Bounds on the magnetization of the t–J model on the Lieb ladder at n = 3/5

Spin-½ electrons move on an infinite one-dimensional lattice with sites A, B, C, D and E in each cell, and the operators c are projected so that no site is doubly occupied. Each cell's bonds, with the far end's cell offset in brackets, are of two types:
  α: A–C, B–D, C–A(1), D–B(1)
  β: A–E, B–E
Coordination numbers are 3 for A and B, and 2 for C, D and E.

  H = Σ_bonds [−t T_ij + J(S_i·S_j − (1/4) n_i n_j)],

with T_ij = Σ_σ (c†_iσ c_jσ + h.c.), n_i = n_i↑ + n_i↓ and S_i the spin at i. Here t = 1 and J = 0.5. There are n = 3/5 electrons per site, or 3 per cell. Let m be twice the total Sᶻ per site, and e(m) the lowest energy per site at that m. How large can m be in a ground state, with and without a field term −b m?

Bounds are rounded outwards (lower ones down, upper ones up), and the lines' intercepts down. Percentages come from the printed numbers, and the percentage of saturation is rounded up.

Lower bounds come from Anderson's argument. In a symmetry-averaged state equivalent terms have equal means, so one cell of H − μ Σ n_i − 2bSᶻ has the same mean as any cluster operator h with the same total coefficient for each type of term. That mean is at least the lowest level of h over all particle numbers. The equivalent sites are A ~ B and C ~ D. The coefficients are optimized on the sites C0 A1 B1 C1 E1, and then on A0 B0 C0 D0 A1 B1 C1 D1 E1, there with T_ij and S_i·S_j allowed on further pairs, in 5 s a point. Sites are named by position, so B1 is site B of cell 1. Upper bounds are from matrix-product states of bond dimension up to 56. The gap between the two is given relative to the energy 0.709 that the lowest trial state gains over uncorrelated sites, filled at random. These have energy −0.054.

At m = 1/15, with sites numbered from 1 as listed, the coefficients on five sites, at μ = 0.22 and b = 0.08, round to
  h = −4(T_12 + T_24)/2 − 1.66 T_25 − 0.34 T_35 + 2(S_1·S_2 + S_2·S_4)/2 + 0.71 S_2·S_5 + 0.29 S_3·S_5 − 0.5(n_1 n_2 + n_2 n_4)/2 + 0.28 n_2 n_5 − 0.53 n_3 n_5 − 0.82 n_2 + 0.38 n_3 − 0.44(n_1 + n_4)/2 − 0.22 n_5 − 0.4 Sᶻ_2 + 0.08 Sᶻ_3 − 0.32(Sᶻ_1 + Sᶻ_4)/2 − 0.16 Sᶻ_5.
With 0, 1, 2, … electrons the lowest levels are about 0.00, −3.96, −5.000, −4.998, −4.989, −3.26. The proved minimum gives e ≥ [−5.0003 + 0.22 × 3 + 0.08 × 1/3]/5 ≥ −0.863. A separate certificate, not shown, has less rounded coefficients, and its own minimum over all particle numbers gives −0.862.

At m = 7/15, the coefficients on five sites, at μ = −0.29 and b = 0.37, round to
  h = −4(T_12 + T_24)/2 − 1.76 T_25 − 0.24 T_35 + 2(S_1·S_2 + S_2·S_4)/2 + 0.98 S_2·S_5 + 0.02 S_3·S_5 − 0.5(n_1 n_2 + n_2 n_4)/2 + 0.21 n_2 n_5 − 0.46 n_3 n_5 + 0.35 n_2 + 0.23 n_3 + 0.58(n_1 + n_4)/2 + 0.29 n_5 − 1.47 Sᶻ_2 − 0.01 Sᶻ_3 − 1.48(Sᶻ_1 + Sᶻ_4)/2 − 0.74 Sᶻ_5.
The levels are about 0.00, −3.57, −3.735, −3.736, −3.729, −1.16. The proved minimum gives e ≥ [−3.7360 − 0.29 × 3 + 0.37 × 7/3]/5 ≥ −0.749. A separate certificate with less rounded coefficients gives −0.748.

The table's other lower bounds, including all those on 9 sites, come from separate certificates that are not shown. Unless stated otherwise, what follows uses the better lower bound in each row. Full polarization is m = 3/5. Each certificate holds at every m, as a line of slope b below e(m).
m | lower bound, 5 sites | lower bound, 9 sites | upper bound | gap | the better bound's line
0 | −0.864 | −0.811 | −0.763 | 6.8% | −0.811
1/15 | −0.862 | −0.809 | −0.759 | 7.1% | −0.813 + 0.056m
1/5 | −0.834 | −0.793 | −0.739 | 7.6% | −0.833 + 0.197m
1/3 | −0.794 | −0.762 | −0.715 | 6.6% | −0.853 + 0.272m
2/5 | −0.772 | −0.744 | −0.700 | 6.2% | −0.857 + 0.281m
7/15 | −0.748 | −0.725 | −0.684 | 5.8% | −0.861 + 0.29m
3/5 | −0.693 | −0.683 | −0.647 | 5.1% | –
At full polarization any large enough b will do, so no line is listed.

Without a field, no line may lie above a trial energy at the ground state's m. Here the state with m = 0 reaches −0.763, so m ≤ (−0.763 + 0.853)/0.272 ≤ 0.34. That is 57% of saturation at most. By convexity and spin reversal e(0) is the minimum, so full polarization costs at least −0.683 + 0.763 = 0.08 and at most −0.647 + 0.811 = 0.164 per site. To beat the state with m = 1/15, saturation needs b ≥ (−0.683 + 0.759)/(8/15) ≥ 0.142.

In a field, m minimizes e − bm. A line a + sm and a trial value Φ of e − bm then require a + (s − b)m ≤ Φ.
  At b = 0.06 the state with m = 0 reaches −0.763, so m ≤ (−0.763 + 0.853)/(0.272 − 0.06) ≤ 0.43.
  At b = 0.12 the state with m = 1/15 reaches −0.767, so m ≤ (−0.767 + 0.861)/(0.29 − 0.12) ≤ 0.56.
  At b = 0.18 or 0.24 the table's lines give no useful limit on m.

Convexity also brackets the field that holds a given m between chords (lower limits under 0.01 are left out):
  m = 1/15: b ≤ (−0.647 + 0.809)/(8/15) ≤ 0.31
  m = 1/5: b ≤ (−0.647 + 0.793)/0.4 ≤ 0.37
  m = 1/3: b ≤ (−0.647 + 0.762)/(4/15) ≤ 0.44
  m = 2/5: b ≥ (−0.744 + 0.763)/0.4 ≥ 0.04 and b ≤ (−0.647 + 0.744)/0.2 ≤ 0.49
  m = 7/15: b ≥ (−0.725 + 0.759)/0.4 ≥ 0.08 and b ≤ (−0.647 + 0.725)/(2/15) ≤ 0.59